An atom without the Pauli principle: 20 bosons around a charge 20

In atomic units and in the continuum, 20 bosons of unit mass around a fixed charge 20 have H = Σ (pᵢ²/2 − 20/rᵢ) + Σ 1/rᵢⱼ, with 190 pairs. Bound the lowest energy E.

Final and intermediate bounds are rounded outwards (lower ones down, upper ones up). Gaps and percentages come from the printed numbers.

1. No repulsion. All 20 can be in 1s, so E ≥ −20·20²/2 = −4000.

2. Pair projections. Let Pᵢ project particle i on e^(−20r), outside which its energy is at least −50. Two particles in e^(−20r) have ⟨r₁₂⟩ = 7/64, so by Cauchy–Schwarz 1/rᵢⱼ ≥ (64/7)PᵢPⱼ. With n = Σ Pᵢ,
H ≥ −1000 − 150n + (32/7)n(n − 1).
Raising n lowers this while n < 525/32, so the worst n is 17: E ≥ −1000 − 2550 + 8704/7 = −16146/7 ≥ −2307.

3. Onsager's inequality with a fitted potential. The kernel (1 − e^(−μr))/r < 1/r is positive definite, and completing its square about a potential u(r)/r with u(0) = 0 gives Σ 1/rᵢⱼ ≥ Σ u(rᵢ)/rᵢ − ½∫(u′² + u″²/μ²)dr − 10μ. Choose a positive orbital φ with the cusp 20, and read off the Φ = u/r that makes it the ground state of p²/2 − 20/r + Φ. The rows are at and near φ's optimized power.
For φ = y·e^(−11r) with y = 1/(1 + 9r), the level is −60.5 and Φ = 180y + 81y². Then u′ = 99y² + 162y³, u″ = −9(198y³ + 486y⁴) and dr = −dy/(9y²), so
∫u′² = (99²/3 + 99·81 + 0.8·81²)/9 ≤ 1838, ∫u″² = 9·(0.8·99² + 4·99·81 + 36·81²/7) ≤ 663000,
and μ = 40 gives E ≥ −20·60.5 − 1838/2 − 663000/(2·40²) − 400 ≥ −2737.
For φ = y^2.2·e^(−7.68r) with y = 1/(1 + 5.6r), the level is −29.4912 and Φ = 163.6096y + 110.3872y². Then u′ = 53.2224y² + 220.7744y³, u″ = −5.6(106.4448y³ + 662.3232y⁴) and dr = −dy/(5.6y²), so
∫u′² = (53.2224²/3 + 53.2224·110.3872 + 0.8·110.3872²)/5.6 ≤ 2959, ∫u″² = 5.6·(0.8·53.2224² + 4·53.2224·110.3872 + 36·110.3872²/7) ≤ 495300,
and μ = 40 gives E ≥ −20·29.4912 − 2959/2 − 495300/(2·40²) − 400 ≥ −2625.

4. A trial state. All 20 in e^(−ζr), where ⟨1/r₁₂⟩ = 5ζ/8, have ⟨H⟩ = 10ζ² − 400ζ + 475ζ/4. At ζ = 225/16, E ≤ −20·(225/16)²/2 ≤ −1977.

Result: −2307 ≤ E ≤ −1977. Relative to the trial energy's rise above step 1, 2023, the gaps are 16.3% (pair projections) and 32.0% (Onsager, fitted orbital). The best product state has −2032 (uncertified), 275 above the lower bound and 55 below the upper. For the power 2.2, the terms in μ come to about 555, or 85.6% of that bound's gap of 648.

Second case. 20 bosons of unit mass around a fixed charge 25 have H = Σ (pᵢ²/2 − 25/rᵢ) + Σ 1/rᵢⱼ, with 190 pairs.

1. No repulsion. All 20 can be in 1s, so E ≥ −20·25²/2 = −6250.

2. Pair projections. Let Pᵢ project particle i on e^(−25r), outside which its energy is at least −625/8. Two particles in e^(−25r) have ⟨r₁₂⟩ = 7/80, so by Cauchy–Schwarz 1/rᵢⱼ ≥ (80/7)PᵢPⱼ. With n = Σ Pᵢ,
H ≥ −3125/2 − 1875n/8 + (40/7)n(n − 1).
Raising n lowers this while n < 2625/128, so the worst n is 20: E ≥ −3125/2 − 9375/2 + 15200/7 = −28550/7 ≥ −4079.

3. Hulthén screening. With v = δ/(e^(δr) − 1), 20 bosons in the potential −25v have at least S = −10(25 − δ/2)² = −6250 + 250δ − 5δ²/2. A cloud with potential Q(1/r − v) turns p²/2 − 25/r into Q/25 of the screened operator plus 1 − Q/25 of the bare one, and each is filled separately. The kernel w = 1/r − v has a positive Fourier transform (Mathieu's inequality), and w(0) = δ/2. So the w-energy of 20 unit charges and a central −Q, self-energies included, isn't negative: Σ 1/rᵢⱼ ≥ QΣ w(rᵢ) − (20 + Q²)δ/4. The rows show the best Q from a scan of integers, and a few others.
Q = 10: E ≥ (2/5)S − (3/5)·6250 − (20/4 + 100/4)δ ≥ −6250 + 70δ − δ², at least −5025 for δ = 35.
Q = 14: E ≥ (14/25)S − (11/25)·6250 − (20/4 + 196/4)δ ≥ −6250 + 86δ − 1.4δ², at least −4930 for δ = 31.
Q = 20: E ≥ (4/5)S − (1/5)·6250 − (20/4 + 400/4)δ ≥ −6250 + 95δ − 2δ², at least −5122 for δ = 24.

4. Onsager's inequality with a fitted potential. The kernel (1 − e^(−μr))/r < 1/r is positive definite, and completing its square about a potential u(r)/r with u(0) = 0 gives Σ 1/rᵢⱼ ≥ Σ u(rᵢ)/rᵢ − ½∫(u′² + u″²/μ²)dr − 10μ.
For φ = y^0.7·e^(−16.6r) with y = 1/(1 + 12r), the level is −137.78 and Φ = 240.24y + 85.68y². Then u′ = 154.56y² + 171.36y³, u″ = −12(309.12y³ + 514.08y⁴) and dr = −dy/(12y²), so
∫u′² = (154.56²/3 + 154.56·85.68 + 0.8·85.68²)/12 ≤ 2257, ∫u″² = 12·(0.8·154.56² + 4·154.56·85.68 + 36·85.68²/7) ≤ 1319000,
and μ = 50 gives E ≥ −20·137.78 − 2257/2 − 1319000/(2·50²) − 500 ≥ −4648.
For φ = y^1.4·e^(−13.8r) with y = 1/(1 + 8r), the level is −95.22 and Φ = 244.16y + 107.52y². Then u′ = 136.64y² + 215.04y³, u″ = −8(273.28y³ + 645.12y⁴) and dr = −dy/(8y²), so
∫u′² = (136.64²/3 + 136.64·107.52 + 0.8·107.52²)/8 ≤ 3771, ∫u″² = 8·(0.8·136.64² + 4·136.64·107.52 + 36·107.52²/7) ≤ 1066000,
and μ = 50 gives E ≥ −20·95.22 − 3771/2 − 1066000/(2·50²) − 500 ≥ −4504.
For φ = y³·e^(−7r) with y = 1/(1 + 6r), the level is −24.5 and Φ = 234y + 216y². Then u′ = 18y² + 432y³, u″ = −6(36y³ + 1296y⁴) and dr = −dy/(6y²), so
∫u′² = (18²/3 + 18·216 + 0.8·216²)/6 ≤ 6887, ∫u″² = 6·(0.8·18² + 4·18·216 + 36·216²/7) ≤ 1535000,
and μ = 50 gives E ≥ −20·24.5 − 6887/2 − 1535000/(2·50²) − 500 ≥ −4741.

5. A trial state. All 20 in e^(−ζr), where ⟨1/r₁₂⟩ = 5ζ/8, have ⟨H⟩ = 10ζ² − 500ζ + 475ζ/4. At ζ = 305/16, E ≤ −20·(305/16)²/2 ≤ −3633.

Result: −4079 ≤ E ≤ −3633. Relative to the trial energy's rise above step 1, 2617, the gaps are 17.0% (pair projections), 49.6% (Onsager, Hulthén cloud) and 33.3% (Onsager, fitted orbital). The best product state has −3686 (uncertified). For the power 1.4, the terms in μ come to about 713, or 81.9% of that bound's gap of 871.

Third case. 20 bosons of unit mass around a fixed charge 30 have H = Σ (pᵢ²/2 − 30/rᵢ) + Σ 1/rᵢⱼ, with 190 pairs.

1. No repulsion. All 20 can be in 1s, so E ≥ −20·30²/2 = −9000.

2. Pair projections. Let Pᵢ project particle i on e^(−30r), outside which its energy is at least −225/2. Two particles in e^(−30r) have ⟨r₁₂⟩ = 7/96, so by Cauchy–Schwarz 1/rᵢⱼ ≥ (96/7)PᵢPⱼ. With n = Σ Pᵢ,
H ≥ −2250 − 675n/2 + (48/7)n(n − 1).
Raising n lowers this while n < 1575/64, so the worst n is 20: E ≥ −2250 − 6750 + 18240/7 = −44760/7 ≥ −6395.

3. Onsager's inequality with a fitted potential. The kernel (1 − e^(−μr))/r < 1/r is positive definite, and completing its square about a potential u(r)/r with u(0) = 0 gives Σ 1/rᵢⱼ ≥ Σ u(rᵢ)/rᵢ − ½∫(u′² + u″²/μ²)dr − 10μ.
For φ = y^0.5·e^(−22r) with y = 1/(1 + 16r), the level is −242 and Φ = 304y + 96y². Then u′ = 208y² + 192y³, u″ = −16(416y³ + 576y⁴) and dr = −dy/(16y²), so
∫u′² = (208²/3 + 208·96 + 0.8·96²)/16 ≤ 2611, ∫u″² = 16·(0.8·208² + 4·208·96 + 36·96²/7) ≤ 2591000,
and μ = 60 gives E ≥ −20·242 − 2611/2 − 2591000/(2·60²) − 600 ≥ −7106.
For φ = y·e^(−19r) with y = 1/(1 + 11r), the level is −180.5 and Φ = 330y + 121y². Then u′ = 209y² + 242y³, u″ = −11(418y³ + 726y⁴) and dr = −dy/(11y²), so
∫u′² = (209²/3 + 209·121 + 0.8·121²)/11 ≤ 4688, ∫u″² = 11·(0.8·209² + 4·209·121 + 36·121²/7) ≤ 2326000,
and μ = 60 gives E ≥ −20·180.5 − 4688/2 − 2326000/(2·60²) − 600 ≥ −6878.
For φ = y²·e^(−16r) with y = 1/(1 + 7r), the level is −128 and Φ = 322y + 147y². Then u′ = 175y² + 294y³, u″ = −7(350y³ + 882y⁴) and dr = −dy/(7y²), so
∫u′² = (175²/3 + 175·147 + 0.8·147²)/7 ≤ 7603, ∫u″² = 7·(0.8·175² + 4·175·147 + 36·147²/7) ≤ 1670000,
and μ = 60 gives E ≥ −20·128 − 7603/2 − 1670000/(2·60²) − 600 ≥ −7194.

4. A trial state. All 20 in e^(−ζr), where ⟨1/r₁₂⟩ = 5ζ/8, have ⟨H⟩ = 10ζ² − 600ζ + 475ζ/4. At ζ = 385/16, E ≤ −20·(385/16)²/2 ≤ −5790.

Result: −6395 ≤ E ≤ −5790. Relative to the trial energy's rise above step 1, 3210, the gaps are 18.8% (pair projections) and 33.9% (Onsager, fitted orbital). The best product state has −5842 (uncertified). For the power 1, the terms in μ come to about 923, or 84.8% of that bound's gap of 1088.